Order of two Bloch levels at M in a simple cubic lattice with space group Pn3̄m

A particle in the infinite continuum has H = −∇² + V, with

V = 3 C₁ + 1.5 C₂
C₁ = cos x cos y cos z
C₂ = sin 2x sin 2y cos z + cyclic

Lengths are in units of a/2π and energies of (2πħ/a)²/2m, for a cube of side a. Reciprocal vectors G = (h, j, l) have integer entries, and |G|² = h² + j² + l².

At Bloch vector k = (1/2, 1/2, 0), sector A is even under (x, y, z) → (−y + π, −x + π, z) and (−y + π, x, −z + π). Sector B is even under (y, x, z), and odd under (−y + π, −x + π, z) and (x + π, y + π, −z). Bound their lowest levels, E_A and E_B, and Δ = E_B − E_A. “+ cyclic” adds the two images, under x → y → z → x, of all the terms before it in its sum.

Bounds are rounded outwards (lower ones down, upper ones up), and each term in a sum's upper bound is rounded up. Percentages and bounds on Δ come from the printed numbers.

Term by term V ≥ −(3×1 + 1.5×3) = −7.5, and subdividing the cell proves V ≥ v = −4.92.

Sector A has symmetrized waves of kinetic energy 0.5, 1.5, 1.5, …, of which ten are needed.

function | kinetic energy t | mean square
f₁ = sin(x/2 + y/2) + cos(x/2 − y/2) | 0.5 | 1
f₂ = sin(x/2 + y/2) cos z − cos(x/2 − y/2) cos z | 1.5 | 1/2
f₃ = [cos(3x/2 + y/2) + sin(3x/2 − y/2) + cos(x/2 + 3y/2) − sin(x/2 − 3y/2)] cos z | 3.5 | 1
f₄ = sin(3x/2 + 3y/2) cos z + cos(3x/2 − 3y/2) cos z | 5.5 | 1/2
f₅ = [cos(3x/2 + y/2) + sin(3x/2 − y/2) + cos(x/2 + 3y/2) − sin(x/2 − 3y/2)] sin 2z | 6.5 | 1
f₆ = sin(3x/2 + 3y/2) sin 2z + cos(3x/2 − 3y/2) sin 2z | 8.5 | 1/2
f₇ = [cos(5x/2 + 3y/2) − sin(5x/2 − 3y/2) + cos(3x/2 + 5y/2) + sin(3x/2 − 5y/2)] cos z | 9.5 | 1
f₈ = [sin(5x/2 + y/2) − cos(5x/2 − y/2) + sin(x/2 + 5y/2) − cos(x/2 − 5y/2)] sin 2z | 10.5 | 1
f₉ = [cos(5x/2 + 3y/2) − sin(5x/2 − 3y/2) + cos(3x/2 + 5y/2) + sin(3x/2 − 5y/2)] sin 2z | 12.5 | 1
f₁₀ = sin(5x/2 + 5y/2) cos z − cos(5x/2 − 5y/2) cos z | 13.5 | 1/2

C₁f₁ = −(1/4) f₂ + (1/4) f₃ + (1/4) f₄
C₂f₁ = (1/4) f₄ + (1/4) f₅ + (1/2) f₆ − (1/4) f₇ + (1/4) f₈ − (1/4) f₉ − (1/4) f₁₀
Vf₁ = −0.75 f₂ + 0.75 f₃ + 1.125 f₄ + 0.375 f₅ + 0.75 f₆ − 0.375 f₇ + 0.375 f₈ − 0.375 f₉ − 0.375 f₁₀

So f₁ has energy θ = 0.5, and squared couplings (after normalization) w₂ = 0.75²/2 = 0.28125, w₃ = 0.75² = 0.5625, w₄ = 1.125²/2 = 0.6328125, w₅ = 0.375² = 0.140625, w₆ = 0.75²/2 = 0.28125, w₇ = 0.375² = 0.140625, w₈ = 0.375² = 0.140625, w₉ = 0.375² = 0.140625 and w₁₀ = 0.375²/2 = 0.0703125. W = V − v is nonnegative with mean 4.92 in f₁, so Cauchy–Schwarz gives W ≥ |Wf₁⟩⟨Wf₁|/⟨f₁, Wf₁⟩ (Aronszajn). This rank-one term lifts the lowest level of −∇² + v from −4.42 to at least E, for any E between that and the next level, −3.42, at which Σ w/(t + v − E) ≤ 4.92²/(E + 4.42) − 4.92. At E = −3.44 the left side is 0.28125/0.02 + 0.5625/2.02 + 0.6328125/4.02 + 0.140625/5.02 + 0.28125/7.02 + 0.140625/8.02 + 0.140625/9.02 + 0.140625/11.02 + 0.0703125/12.02 ≤ 14.063 + 0.279 + 0.158 + 0.029 + 0.041 + 0.018 + 0.016 + 0.013 + 0.006 = 14.623 and the right is at least 19.78, so E_A ≥ −3.44. V averages 0 in f₂, so f₁ + u f₂ has energy (0.5 − 0.75 u + 0.75 u²)/(1 + 0.5 u²), and u = 0.61 gives E_A ≤ 0.28.

Sector B starts at t = 0.5, 1.5, 2.5, …, of which nine are needed.

function | t | mean square
g₁ = cos(x/2 + y/2) | 0.5 | 1/2
g₂ = cos(x/2 + y/2) cos z | 1.5 | 1/4
g₃ = cos(3x/2 − y/2) cos z + cos(x/2 − 3y/2) cos z | 3.5 | 1/2
g₄ = cos(3x/2 + 3y/2) cos z | 5.5 | 1/4
g₅ = sin(3x/2 + y/2) sin 2z + sin(x/2 + 3y/2) sin 2z | 6.5 | 1/2
g₆ = cos(5x/2 − 3y/2) cos z + cos(3x/2 − 5y/2) cos z | 9.5 | 1/2
g₇ = sin(5x/2 − y/2) sin 2z − sin(x/2 − 5y/2) sin 2z | 10.5 | 1/2
g₈ = sin(5x/2 + 3y/2) sin 2z + sin(3x/2 + 5y/2) sin 2z | 12.5 | 1/2
g₉ = cos(5x/2 + 5y/2) cos z | 13.5 | 1/4

C₁g₁ = (1/4) g₂ + (1/4) g₃ + (1/4) g₄
C₂g₁ = −(1/4) g₄ + (1/4) g₅ + (1/4) g₆ + (1/4) g₇ + (1/4) g₈ − (1/4) g₉
Vg₁ = 0.75 g₂ + 0.75 g₃ + 0.375 g₄ + 0.375 g₅ + 0.375 g₆ + 0.375 g₇ + 0.375 g₈ − 0.375 g₉

Here θ = 0.5, and w₂ = 0.75²/2 = 0.28125, w₃ = 0.75² = 0.5625, w₄ = 0.375²/2 = 0.0703125, w₅ = 0.375² = 0.140625, w₆ = 0.375² = 0.140625, w₇ = 0.375² = 0.140625, w₈ = 0.375² = 0.140625 and w₉ = 0.375²/2 = 0.0703125. Now W has mean 4.92, and E = −3.44 lies between −4.42 and −3.42. The sum is 0.28125/0.02 + 0.5625/2.02 + 0.0703125/4.02 + 0.140625/5.02 + 0.140625/8.02 + 0.140625/9.02 + 0.140625/11.02 + 0.0703125/12.02 ≤ 14.063 + 0.279 + 0.018 + 0.029 + 0.018 + 0.016 + 0.013 + 0.006 = 14.442, against 4.92²/0.98 − 4.92 ≥ 19.78, so E_B ≥ −3.44. V averages 0 in g₂, so g₁ + u g₂ has energy (0.5 + 0.75 u + 0.75 u²)/(1 + 0.5 u²), and u = −0.61 gives E_B ≤ 0.28.

So far −3.72 ≤ Δ ≤ 3.72, which leaves the order open. Now let P project on a sector's n functions of least kinetic energy, listed above or not. Ritz's upper bound ignores the rest. Schur's lower bound keeps the couplings to them, but lowers V to −4.92 among them. Aronszajn's lowers W = V + 4.92 ≥ 0 to WP(PWP)⁻¹PW, and also bounds the second level, which Temple's inequality needs.

sector | n | Ritz (upper) | Schur | Aronszajn | Temple | (upper − best lower)/splitting | time
A | 1 | 0.50 | −3.51 | −3.44 | no bound | 5757% | 4 ms
A | 3 | 0.28 | −2.60 | −2.46 | no bound | 4004% | 5 ms
A | 9 | 0.03 | −0.74 | −0.62 | −9.05 | 950% | 6 ms
A | 23 | −0.176 | −0.270 | −0.263 | −0.926 | 127% | 8 ms
A | 55 | −0.2338 | −0.2381 | −0.2379 | −0.3067 | 6.0% | 16 ms
A | 124 | −0.237200 | −0.237287 | −0.237285 | −0.239913 | 0.12% | 48 ms
A | 276 | −0.23727659 | −0.23727675 | −0.23727675 | −0.23728479 | 0.00023% | 0.2 s
B | 1 | 0.50 | −3.50 | −3.44 | no bound | 5757% | 4 ms
B | 3 | 0.23 | −1.88 | −1.64 | no bound | 2732% | 4 ms
B | 7 | 0.01 | −0.41 | −0.36 | −2.32 | 541% | 5 ms
B | 18 | −0.106 | −0.201 | −0.195 | −0.660 | 130% | 7 ms
B | 41 | −0.1640 | −0.1701 | −0.1698 | −0.2336 | 8.5% | 11 ms
B | 92 | −0.16872 | −0.16886 | −0.16886 | −0.17173 | 0.20% | 29 ms
B | 206 | −0.16883826 | −0.16883885 | −0.16883884 | −0.16886087 | 0.00085% | 0.1 s

Hence 0.06843775 ≤ Δ ≤ 0.06843849, and A is lower. Among all the levels at this k (uncertified), E_A is shared by bands 1 and 2 and E_B is shared by bands 3 and 4.

First-order perturbation theory gives Δ = 0, missing the splitting. Second order gives 0.5 − 0.28125/1 − 0.5625/3 − 0.6328125/5 − 0.140625/6 − 0.28125/8 − 0.140625/9 − 0.140625/10 − 0.140625/12 − 0.0703125/13 ≈ −0.201 for A, which is provably too high, by about 53% of |Δ|. For B it gives 0.5 − 0.28125/1 − 0.5625/3 − 0.0703125/5 − 0.140625/6 − 0.140625/9 − 0.140625/10 − 0.140625/12 − 0.0703125/13 ≈ −0.053, which is provably too high, by about 169% of |Δ|.

Against E_B ≈ −0.169, at n = 7 the Ritz value, 0.008, is 0.177 too high and the Schur bound, −0.407, is 0.238 too low. The omitted part of the state has mean kinetic energy 8.5 and mean potential −1.4 (uncertified), where the bound assumes −4.92. Giving every omitted function the least of their kinetic energies, 5.5, makes the Schur bound −1.002, which multiplies its error by 3.5. Using the floor −7.5 instead makes the Schur bound −2.044, which multiplies its error by 7.9.